Stretching zero-point energy of disilathiane

Consider the 8 bonds of disilathiane (SMILES [SiH3]S[SiH3]), leaving out all other motion: 1 and 2 are S–Si (2.165 Å, a = 1.43 Å⁻¹); 3, 4, 5 and 6 are Si–H (1.491 Å, a = 1.48 Å⁻¹); 7 and 8 are Si–H (1.487 Å, a = 1.46 Å⁻¹). With Δrᵢ a bond's extension and aᵢ its Morse parameter, let xᵢ = aᵢΔrᵢ ∈ ℝ, pᵢ = −i∂/∂xᵢ and yᵢ = 1 − exp(−xᵢ). Wilson's kinetic matrix and B3LYP/def2-SVP force constants, rounded and without couplings under 0.4%, give symmetric matrices g and f. In cm⁻¹, H = p·gp + y·fy, with

p·gp = 2.31(p₁² + p₂²) + 38(p₃² + p₄² + p₅² + p₆²) + 36.9(p₇² + p₈²) − 0.43p₁p₂ − 0.93(p₁p₃ + p₁p₄ + p₂p₅ + p₂p₆) − 0.68(p₁p₇ + p₂p₈) − 0.84(p₃p₄ + p₅p₆) − 0.89(p₃p₇ + p₄p₇ + p₅p₈ + p₆p₈),
y·fy = 28800(y₁² + y₂²) + 32700(y₃² + y₄² + y₅² + y₆²) + 34400(y₇² + y₈²) + 1500y₁y₂ + 1200(y₁y₃ + y₁y₄ + y₂y₅ + y₂y₆) − 320(y₁y₅ + y₁y₆ + y₂y₃ + y₂y₄) + 900(y₁y₇ + y₂y₈) − 270(y₁y₈ + y₂y₇) + 690(y₃y₄ + y₅y₆) + 580(y₃y₇ + y₄y₇ + y₅y₈ + y₆y₈).

Bound its lowest eigenvalue E. All claims are about this model, not about experiment.

Bounds, including any figure marked "at least", are rounded outwards (lower ones down, upper ones up); within lower bounds, ε and d·η/2 are rounded up, and the bonds' energies down. The percentages below come from the printed numbers.

Uncoupled, each bond would be a Morse oscillator with energy √(gᵢᵢfᵢᵢ) − gᵢᵢ/4, in all 2·257.353 + 4·1105.220 + 2·1117.434 = 7170.454. Since |2gᵢⱼpᵢpⱼ| ≤ ε(gᵢᵢpᵢ² + gⱼⱼpⱼ²) for ε = |gᵢⱼ|/√(gᵢᵢgⱼⱼ), and likewise for f, paying for the cross terms leaves the shares (0.769, 0.769, 0.926, 0.926, 0.926, 0.926, 0.939, 0.939) of the gᵢᵢ and (0.901, 0.901, 0.954, 0.954, 0.954, 0.954, 0.962, 0.962) of the fᵢᵢ. So E ≥ 2·214.25 + 4·1038.92 + 2·1062.14 = 6708.46, and with one quantum in bond 1 the next level is at least 7134.3.

Completing a square with any vector field F(x) gives p·gp ≥ div F − F·g⁻¹F. Take F = N(y − η) for a matrix N with diagonal d, so that div F = Σdᵢ(1 − yᵢ), and put η = f⁻¹d/2. What remains is a quadratic form, and

E ≥ tr N − d·η/2 whenever f − Nᵀg⁻¹N ⪰ 0.

For N = diag(220.5, 220.5, 1100.3, 1100.3, 1100.3, 1100.3, 1113.6, 1113.6) that matrix has the pivots 7430, 7220, 654, 599, 626, 551, 314, 13.7, and E ≥ 7069.4 − 54.61. The choice N = √(gf) makes the matrix vanish. Its trace is half the sum of the harmonic frequencies 495.9, 530.6, 2226.3, 2226.9, 2229.9, 2229.9, 2254.1, 2254.1, which before their rounding is at least 7223.796. It has d = (256.41, 256.41, 1114.50, 1114.50, 1114.50, 1114.50, 1126.49, 1126.49) and η = (0.00367, 0.00367, 0.0167, 0.0167, 0.0167, 0.0167, 0.0161, 0.0161), whose unrounded values give d·η/2 ≤ 56.197.

From above, take the product of exp(−bᵢ(1 − mᵢ)xᵢ + bᵢyᵢ), with b = (111.7, 111.7, 29.33, 29.33, 29.33, 29.33, 30.53, 30.53) and means ⟨y⟩ = m = (0.0037, 0.0037, 0.0167, 0.0167, 0.0167, 0.0167, 0.0161, 0.0161). Its energy is 3557.35 (kinetic) + 3558.06 (variances) + 56.42 (m·fm). Ritz's method multiplies it by polynomials in y. Each distance below is to the best opposite bound, 7167.599 or 7167.612, relative to the anharmonic correction 56.197.

method | bound | distance | time
N diagonal | ≥ 7014.79 | 272% | 40 ms
N on bonds that meet (34 entries) | ≥ 7158.0 | 17% | 40 ms
N full (64 entries) | ≥ 7167.599 | 0.023% | 20 ms
degree 0 (1 function) | ≤ 7171.9 | 7.7% | 50 ms
degree 2 (45 functions) | ≤ 7167.670 | 0.13% | 60 ms
degree 4 (495 functions) | ≤ 7167.612 | 0.023% | 90 ms
degree 6 (3003 functions) | ≤ 7167.612 | 0.023% | 200 ms

Temple's inequality cannot start, since 7134.3 is 33.3 below the trial energy. So 7167.599 ≤ E ≤ 7167.612 for disilathiane, and the uncoupled value is too high by at least 2.8.

Forcing some entries of N to zero, and maximizing its trace again, shows what the 5 kinds of pair with the largest |NᵢⱼNⱼᵢ| are worth; the loss is the fall in the lower bound. Couplings are relative to the geometric mean of the diagonal, and the correlation of the y's is the Ritz state's.

pairs | bonds | in g | in f | correlation | loss
(1,2) | S–Si, S–Si | −0.093 | 0.026 | −0.060 | 17
(1,3) (1,4) (2,5) (2,6) | S–Si, Si–H | −0.050 | 0.020 | −0.027 | 47
(1,7) (2,8) | S–Si, Si–H | −0.037 | 0.014 | −0.020 | 24
(3,7) (4,7) (5,8) (6,8) | Si–H, Si–H | −0.012 | 0.009 | −0.010 | 10
(1,5) (1,6) (2,3) (2,4) | S–Si, Si–H | 0 | −0.005 | 0.002 | 7.9

For other masses, recalculate the full N, and the Ritz value at degree 6 with b and m adapted to the new g. A deuteron on bond 3 makes g₃₃ = 19.69 and 6859.423 ≤ E ≤ 6859.435. A deuteron on bond 7 makes g₇₇ = 19.09 and 6855.446 ≤ E ≤ 6855.458. In this model deuterium therefore prefers bond 7 (Si–H), by at least 3.9 cm⁻¹.

Gaps and ratios use the printed bounds unless stated. Intermediate decimals and uncertified values are each rounded from full precision. The final lower bound is that of the full N, kept to eight decimals.